Lattice gas on the half-garnet lattice, with V₁, V₂ and V₃

The infinite half-garnet lattice has sites (3,0,−2), (2,1,0), (−2,3,0), (0,2,1), (1,0,2), (0,−2,3), repeated with periods (4,4,4), (4,−4,4) and (−4,4,4), with metric R² = x² + y² + z². Each site has an occupation n = 0 or 1, and H = Σ V nᵢnⱼ, counting each pair once, with couplings labelled by symmetry class.

class | R² | example | pairs per site
1 | 6 | (2,1,0) to (0,2,1) | 2
2 | 20 | (2,1,0) to (−2,3,0) | 2
3 | 22 | (−2,3,0) to (1,0,2) | 2

Bound the least energy per site E₀ at each density θ from 0 to 1/2, for (V₁, V₂, V₃) = (6, −1, 2), (−5, 3, 3) and (5, 4, 4).

With spatial averages θ = ⟨n⟩ and P = ⟨nᵢnⱼ⟩, the energy per site is E = 2V₁P₁ + 2V₂P₂ + 2V₃P₃. An inequality that holds in every state of a small cluster can be averaged over all the cluster's symmetry images. That makes it a linear constraint on these moments in any configuration, periodic or not. Below, a, b, c, … are the values on a cluster's sites, in order, and brackets give the classes of their pairs. Coexisting domains of two structures attain the chord between their points (θ, E). Kanamori's method proves a chord to be E₀ by writing E minus the chord as a sum of nonnegative terms.

For (6, −1, 2), E = 12P₁ − 2P₂ + 4P₃. A search of periodic cells suggests these structures, with moments (θ, P₁, P₂, P₃):
I: the empty lattice; (0, 0, 0, 0); E = 0
II: particles only where x ≡ 1 mod 2 (6-site cell, space group I4₁22); (1/3, 0, 1/3, 0); E = −2/3
III: vacancies only where z ≡ 1 mod 2 (6-site cell, space group I4₁22); (2/3, 1/3, 2/3, 1/3); E = 4

On the pair a (2,1,0), b (−2,3,0) [in class 2], L₁ = ⟨a(1−b)⟩ = θ − P₂ ≥ 0.
Chord I–II is exact, as E + 2θ = 2L₁ + 12P₁ + 4P₃ ≥ 0.
On the triangle a (2,1,0), b (−2,3,0), c (1,0,2) [ac in class 1; ab in 2; bc in 3], the integer N = a−b+c has ⟨N⟩ = θ and ⟨N²⟩ = 3θ + 2P₁ − 2P₂ − 2P₃, so N(N−1) ≥ 0 gives L₂ = θ + P₁ − P₂ − P₃ ≥ 0.
On (3,0,−2), (2,1,0), (0,2,1) [ab, bc in 1; ac in 3], (a+b+c−1)(a+b+c−2) ≥ 0 gives L₃ = 1 − 3θ + 2P₁ + P₃ ≥ 0.
Chord II–III is exact, as E − (14θ − 16/3) = (2/3)L₁ + (4/3)L₂ + (16/3)L₃ ≥ 0.

So at chemical potential μ the ground state has θ = 1/3 for −2 < μ < 14. A linear program at fixed θ also bounds E₀, starting from the range that the one-site moment leaves each term alone (Fréchet's inequalities). At the θ of II these already give E₀ ≥ −2/3, which it attains. The L add nothing there.

For (−5, 3, 3), E = −10P₁ + 6P₂ + 6P₃. The candidates are:
I: θ = 0, E = 0
IV: particles only where 3x + 4z ≡ 0, 1, 5, 10, 12, 14, 19, 23 mod 24 (36-site cell, space group P4₁2₁2); (1/3, 1/6, 0, 0); E = −5/3
V: vacancies only where 3x + 4z ≡ 0, 1, 5, 10, 12, 14, 19, 23 mod 24 (36-site cell, space group P4₁2₁2); (2/3, 1/2, 1/3, 1/3); E = −1

On the sites of L₃, (a−b+c)(a−b+c−1) ≥ 0 gives L₄ = θ − 2P₁ + P₃ ≥ 0.
Chord I–IV is exact, as E + 5θ = 5L₄ + 6P₂ + P₃ ≥ 0.
On (2,1,0), (−2,3,0), (0,2,1) [ac, bc in 1; ab in 2], (a+b−c)(a+b−c−1) ≥ 0 gives L₅ = θ − 2P₁ + P₂ ≥ 0.
On a (3,0,−2), b (4,2,−1), c (2,1,0), d (0,2,1), e (1,0,2) [ab, ac, bc, cd, ce, de in 1; ae, bd in 2; ad, be in 3], N = a+b−c+d+e has ⟨N⟩ = 3θ and ⟨N²⟩ = 5θ − 4P₁ + 4P₂ + 4P₃, so (N−1)(N−2) ≥ 0 gives L₆ = 1 − 2θ − 2P₁ + 2P₂ + 2P₃ ≥ 0.
Chord IV–V is exact, as E − (2θ − 7/3) = (4/3)L₄ + (4/3)L₅ + (7/3)L₆ ≥ 0.
So θ = 1/3 for −5 < μ < 2.

For (5, 4, 4), E = 10P₁ + 8P₂ + 8P₃. The candidates are:
I: θ = 0, E = 0
VI: particles only at (2,1,−8), (−2,−3,−4), (−2,5,−4), (4,−2,−3), (12,2,−1), (−6,1,0), (6,3,0), (0,2,1), (−1,−4,2), (8,−2,3), (−5,0,6), (5,4,6), (1,0,10), with periods (8,8,−8), (−8,8,8), (12,−4,12) (72-site cell, space group C2); (13/72, 0, 0, 0); E = 0
VII: particles only where 3x + z ≡ 2, 3, 5 mod 16 (12-site cell, space group C2); (1/4, 1/24, 0, 0); E = 5/12
VIII: particles only at (6,3,−8), (−1,4,−6), (0,−2,−5), (0,6,−5), (2,−1,−4), (−5,0,−2), (5,4,−2), (−4,2,−1), (4,10,−1), (−2,−5,0), (6,3,0), (6,11,0), (1,0,2), (0,−2,3), (0,6,3), (0,14,3), (−6,−1,4), (−2,5,4), (−5,0,6), (0,−2,11), with periods (8,−8,0), (4,4,12), (8,16,−8) (66-site cell, space group P1); (10/33, 5/66, 0, 1/33); E = 1
IX: particles only where 3x + z ≡ 1, 11, 13, 15 mod 16 (12-site cell, space group C222₁); (1/3, 1/12, 1/12, 0); E = 3/2
X: particles only at (2,−1,−4), (4,−2,−3), (5,4,−2), (−6,1,0), (6,3,0), (0,2,1), (1,0,2), (−1,4,2), (−2,−3,4), (3,0,6), with periods (8,8,0), (8,0,8), (0,8,8) (24-site cell, space group I2₁2₁2₁); (5/12, 1/8, 1/6, 1/24); E = 35/12
XI: particles only where x − y + z ≡ 1 mod 4 (6-site cell, space group R32); (1/2, 1/4, 0, 1/4); E = 9/2

Chord I–VI is exact, as E = 10P₁ + 8P₂ + 8P₃ ≥ 0.
On a cluster of 18 sites, optimized weights (not listed), checked on all 2¹⁸ states, give L₇ = 10 − 51θ + 81P₁ + 36P₂ + 39P₃ ≥ 0.
Chord VI–VII is not proved: E − (6θ − 20/17) = (2/17)L₇ + (8/17)P₁ + (64/17)P₂ + (58/17)P₃ ≥ 0 falls 19/204 short, at moments (10/51, 0, 0, 0) for which no structure was found.
On the tetrahedron a (2,1,0), b (−2,3,0), c (1,0,2), d (−1,4,2) [ac, bd in 1; ab, cd in 2; ad, bc in 3], N = a+b+c+d has ⟨N⟩ = 4θ and ⟨N²⟩ = 4θ + 4P₁ + 4P₂ + 4P₃, so (N−1)(N−2) ≥ 0 gives L₈ = 1 − 4θ + 2P₁ + 2P₂ + 2P₃ ≥ 0.
On the sites of L₆, N = a+b+c+d+e has ⟨N⟩ = 5θ and ⟨N²⟩ = 5θ + 12P₁ + 4P₂ + 4P₃, so (N−1)(N−2) ≥ 0 gives L₉ = 1 − 5θ + 6P₁ + 2P₂ + 2P₃ ≥ 0.
Chord VII–VIII is not proved: E − (11θ − 17/7) = (8/7)L₈ + (9/7)L₉ + (22/7)P₂ + (22/7)P₃ ≥ 0 falls 2/21 short, at moments (2/7, 1/14, 0, 0) for which no structure was found.
Chord VIII–IX is exact, as E − ((33/2)θ − 4) = (7/2)L₈ + (1/2)L₉ ≥ 0.
On the sites of L₆, N = a+b+c+d+e has ⟨N⟩ = 5θ and ⟨N²⟩ = 5θ + 12P₁ + 4P₂ + 4P₃, so (N−2)(N−3) ≥ 0 gives L₁₀ = 3 − 10θ + 6P₁ + 2P₂ + 2P₃ ≥ 0.
Chord IX–X is not proved: E − (17θ − 21/5) = (7/2)L₈ + (2/5)L₉ + (1/10)L₁₀ ≥ 0 falls 1/30 short, at moments (2/5, 1/10, 0, 1/5) for which no structure was found.
Chord X–XI is exact, as E − (19θ − 5) = (7/2)L₈ + (1/2)L₁₀ ≥ 0.
At θ = 1/2 the linear program's bound, with Fréchet's inequalities always kept, drops from 9/2 to 17/4 without L₁₀. No other single L matters there.

The searches whose results were kept took 1 s.